A strict-correlation bound on the ground state of three electrons hopping on 10 sites in a row

A finite lattice model has three spin-polarized electrons, at most one per site. The sites are at A 0, B 1, C 2, D 3, E 4, F 5, G 6, H 7, J 8, K 9. The Coulomb pair energy 120/r is rounded to w = 120, 60, 40, 30, 24, 20, 17, 15, 13 at distances r = 1, 2, 3, 4, 5, 6, 7, 8, 9. With n_i counting the particles on site i, the Hamiltonian is Ĥ = T + W, where W is the total repulsion and T hops with amplitude −t = −30 along the bonds AB, BC, CD, DE, EF, FG, GH, HJ, JK. E₀ is its lowest eigenvalue.

Bounds are rounded outwards (lower ones down, upper ones up). Gaps come from the printed numbers.

The pair energies are
    B   C   D   E   F   G   H   J   K
A 120  60  40  30  24  20  17  15  13
B     120  60  40  30  24  20  17  15
C         120  60  40  30  24  20  17
D             120  60  40  30  24  20
E                 120  60  40  30  24
F                     120  60  40  30
G                         120  60  40
H                             120  60
J                                 120

Upper bounds. Without hopping, a best configuration (list of occupied sites) is AEK, with repulsion 30 + 13 + 24 = 67, so E₀ ≤ 67. A trial vector from diagonalizing 120 states gives E₀ ≤ −48.54, with ⟨n⟩ = A 0.40, B 0.45, C 0.15, D 0.15, E 0.35, F 0.35, G 0.15, H 0.15, J 0.45, K 0.40. Gaps are relative to the 115.54 that hopping gains.

Lower bounds. For any potential u, Ĥ = (T + Σ u_i n_i) + (W − Σ u_i n_i). The first part describes free fermions, and is at least the sum of its lowest filled levels, which are rounded down here. The second is classical, and is at least its minimum over the 120 configurations.
1. Take u = 0. The filled levels sum to −57.57 − 50.48 − 39.30 = −147.35. The classical minimum is 67, at AEK (tied with AFK). So E₀ ≥ −80.35 (gap 28%).
2. Take the mean field of the trial occupations, Σ_{j≠i} w_ij ⟨n_j⟩, rounded and shifted: u = (0, 15, 50, 48, 32, 32, 48, 50, 15, 0). The filled levels sum to −29.81 − 29.33 − 14.88 = −74.02. The classical minimum is 87 − 98 = −11, at ADH (tied with CGK). So E₀ ≥ −85.02 (gap 32%).
3. Maximize over u, which is Kohn–Sham theory with the strictly correlated functional, and round: u = (0, 12, 24, 25, 25, 25, 25, 24, 12, 0). The filled levels sum to −37.43 − 35.27 − 23.96 = −96.66. The classical minimum is 87 − 49 = 38, at ADH (tied with AEH, AEJ, BEJ, BFJ, BFK, CFK and CGK). So E₀ ≥ −58.66 (gap 8.8%).

Before u is rounded, mixtures of the free ground states and of the classical minima share one density, A 0.36, B 0.43, C 0.21, D 0.21, E 0.29, F 0.29, G 0.21, H 0.21, J 0.43, K 0.36 (uncertified). The determinant of the filled levels is itself a trial state, with energy at most −43.4. The gap of 10.12 has two sources: the trial vector lies 2.95 above step 3's sum of levels and 7.17 above its classical minimum. Eight of the vector's likeliest configurations are
configuration | repulsion W | Σu | W − Σu above its minimum | probability
BEJ | 40 + 17 + 30 = 87 | 49 | 0 | 0.074
BFJ | 30 + 17 + 40 = 87 | 49 | 0 | 0.074
AEJ | 30 + 15 + 30 = 75 | 37 | 0 | 0.068
BFK | 30 + 15 + 30 = 75 | 37 | 0 | 0.068
AFJ | 24 + 15 + 40 = 79 | 37 | 4 | 0.056
BEK | 40 + 15 + 24 = 79 | 37 | 4 | 0.056
AEK | 30 + 13 + 24 = 67 | 25 | 4 | 0.051
AFK | 24 + 13 + 30 = 67 | 25 | 4 | 0.051

Changing the hopping, with u optimized anew and each gap relative to that hopping's gain:
t | E₀ ≥, with u = 0 | E₀ ≥, best u | E₀ ≤ | gap
2 | 57.1 | 63.403 | 63.721 | 9.7%
8 | 27.7 | 42.24 | 45.28 | 14%
20 | −31.3 | −11.65 | −3.81 | 11%
30 | −80.4 | −58.66 | −48.54 | 8.8%
80 | −325.9 | −299.54 | −285.20 | 4.1%
200 | −915.3 | −886.67 | −869.50 | 1.8%